13 neutrons in the 0j15/2 shell with a schematic force: bounds on the ground state

13 neutrons occupy one j = 15/2 orbit, a finite basis of 16 states. In MeV,
H = n₀ + 2 n₂ − 3 n₄ − 2 n₆ − n₈ − 3 n₁₀ − 3 n₁₂ − 2 n₁₄,
where n_J counts the pairs of angular momentum J = 0, 2, …, 14. Bound E, the lowest of the 28 levels with any total spin I.

After allowing for any numerical error, bounds are rounded outwards (lower ones down, upper ones up). Gaps and percentages come from the printed numbers.

⟨H⟩ depends only on the mean n_J ≥ 0, so minimizing it under any conditions that every state obeys bounds E from below. There are 13·12/2 = 78 pairs, so E ≥ 78·(−3) = −234. That minimum has n₄ = 78.

The square of the rank-k multipole operator (k = 1, …, 15) can't be negative. Recoupled into pairs, it is G_k = 13 + 2 Σ R_k(J) n_J ≥ 0, with R_k(J) = −16{15/2 15/2 J; 15/2 15/2 k} (a 6j symbol). The three holes form pairs too. In a channel of w = 2J + 1 states, reordering the operators counts h_J = n_J + w(1 − 2·13/16) ≥ 0 of them, so n₀ ≥ 5/8, n₂ ≥ 25/8, n₄ ≥ 45/8, n₆ ≥ 65/8, n₈ ≥ 85/8, n₁₀ ≥ 105/8, n₁₂ ≥ 125/8 and n₁₄ ≥ 145/8. With v particles unpaired (the seniority), the quasi-spin Casimir gives n₀ = (13 − v)(5 − v)/32. The levels divide into 1 with v = 1 and 27 with v = 3, so n₀ ≤ 3/2.

Of these 24 inequalities the minimum violates 16. Each step imposes the violated one that raises the bound most. Only the closest runners-up are named.
1. Imposing n₈ ≥ 85/8 gives E ≥ −212.75, at n₄ = 539/8 and n₈ = 85/8. In its place, n₁₄ ≥ 145/8 would give −215.88, n₂ ≥ 25/8 would give −218.38 and n₆ ≥ 65/8 would give −225.88.
2. Imposing n₁₄ ≥ 145/8 gives E ≥ −194.63, at n₄ = 197/4, n₈ = 85/8 and n₁₄ = 145/8. In its place, n₂ ≥ 25/8 would give −197.13, n₆ ≥ 65/8 would give −204.63 and n₀ ≥ 5/8 would give −210.25.
3. Imposing n₂ ≥ 25/8 gives E ≥ −179.00, at n₂ = 25/8, n₄ = 369/8, n₈ = 85/8 and n₁₄ = 145/8. In its place, n₆ ≥ 65/8 would give −186.50.
4. Imposing n₆ ≥ 65/8 gives E ≥ −170.88, at n₂ = 25/8, n₄ = 38, n₆ = 65/8, n₈ = 85/8 and n₁₄ = 145/8. In its place, n₀ ≥ 5/8 would give −176.50.
5. Imposing n₀ ≥ 5/8 gives E ≥ −168.38, at n₀ = 5/8, n₂ = 25/8, n₄ = 299/8, n₆ = 65/8, n₈ = 85/8 and n₁₄ = 145/8. In its place, n₁₀ ≥ 105/8 would give no gain.
6. Imposing n₁₀ ≥ 105/8 gains nothing, but moves the minimum to n₀ = 5/8, n₂ = 25/8, n₄ = 97/4, n₆ = 65/8, n₈ = 85/8, n₁₀ = 105/8 and n₁₄ = 145/8.
7. Imposing n₁₂ ≥ 125/8 gains nothing, but moves the minimum to n₀ = 5/8, n₂ = 25/8, n₄ = 69/8, n₆ = 65/8, n₈ = 85/8, n₁₀ = 105/8, n₁₂ = 125/8 and n₁₄ = 145/8.
8. G₁ = 13 − (510 n₀ + 486 n₂ + 430 n₄ + 342 n₆ + 222 n₈ + 70 n₁₀ − 114 n₁₂ − 330 n₁₄)/255 is −35/17 there. Imposing G₁ ≥ 0 gains nothing, but moves the minimum to n₀ = 5/8, n₂ = 25/8, n₄ = 43/6, n₆ = 65/8, n₈ = 85/8, n₁₀ = 175/12, n₁₂ = 125/8 and n₁₄ = 145/8.
Now all 24 hold, and n₁₀ ≥ 105/8 is no longer tight. The linear program's multipliers give a certificate, in which no term after the first is negative in this sector. Using Σ n_J = 78,
H = −168.375 + 2 h₈ + h₁₄ + 5 h₂ + h₆ + 4 h₀ ≥ −168.375.
Leaving out one group at a time, the linear program falls to −178.62 without the hole pairs, and can spare seniority, the even-rank G_k or the odd-rank G_k.

Trial states in this sector bound E from above. The one of seniority 1, with n_J ≈ 1.50, 3.21, 5.79, 8.36, 10.93, 13.50, 16.07, 18.64, gives E ≤ −163.07. The best vector in 28 determinants (20 ms), with n_J ≈ 0.63, 3.13, 6.47, 8.26, 10.63, 13.45, 17.08, 18.36, gives E ≤ −167.99. The best vector's excess of 0.39 MeV over −168.38 comes from the certificate's terms (multiplier times value in the unrounded state), led by 1·0.235 for h₁₄ (60%), 1·0.131 for h₆ (34%) and 2·0.00851 for h₈ (4%). The other 2% is rounding.

For O of the form a†a†a† (T1) or a†a†a (T2), the three-body terms of O†O + OO† ≥ 0 cancel, which leaves 40 matrix conditions on the n_J, of size ≤ 8. Another minimum of the linear program violates six, above all T2 at rank 13/2. With all 40, a minimum (uncertified) has n_J ≈ 0.63, 3.13, 6.41, 8.13, 10.63, 14.24, 16.72, 18.13.
conditions | E ≥ | gap | time
sum rules | −234.00 | 1320% | <1 ms
linear program | −168.38 | 7.8% | 4 ms
+ T1 | −168.38 | 7.8% | 30 ms
+ T2 | −168.38 | 7.8% | 70 ms
Gaps to the upper bound are shares of the 5 MeV spread of the pair energies. So −168.38 ≤ E ≤ −167.99 MeV.

For neighbouring particle numbers, the two lower bounds and the upper one are:
neutrons | levels | linear program | + T1, T2 | E ≤
11 | 190 | −125.63 | −124.54 | −121.78
12 | 86 | −145.50 | −145.50 | −143.77
13 | 28 | −168.38 | −168.38 | −167.99
14 | 8 | −194.25 | −194.25 | −194.24
The second difference E(12) + E(14) − 2E(13) is therefore between −3.77 and −1.25 MeV. So E(13) lies above the mean of its neighbours.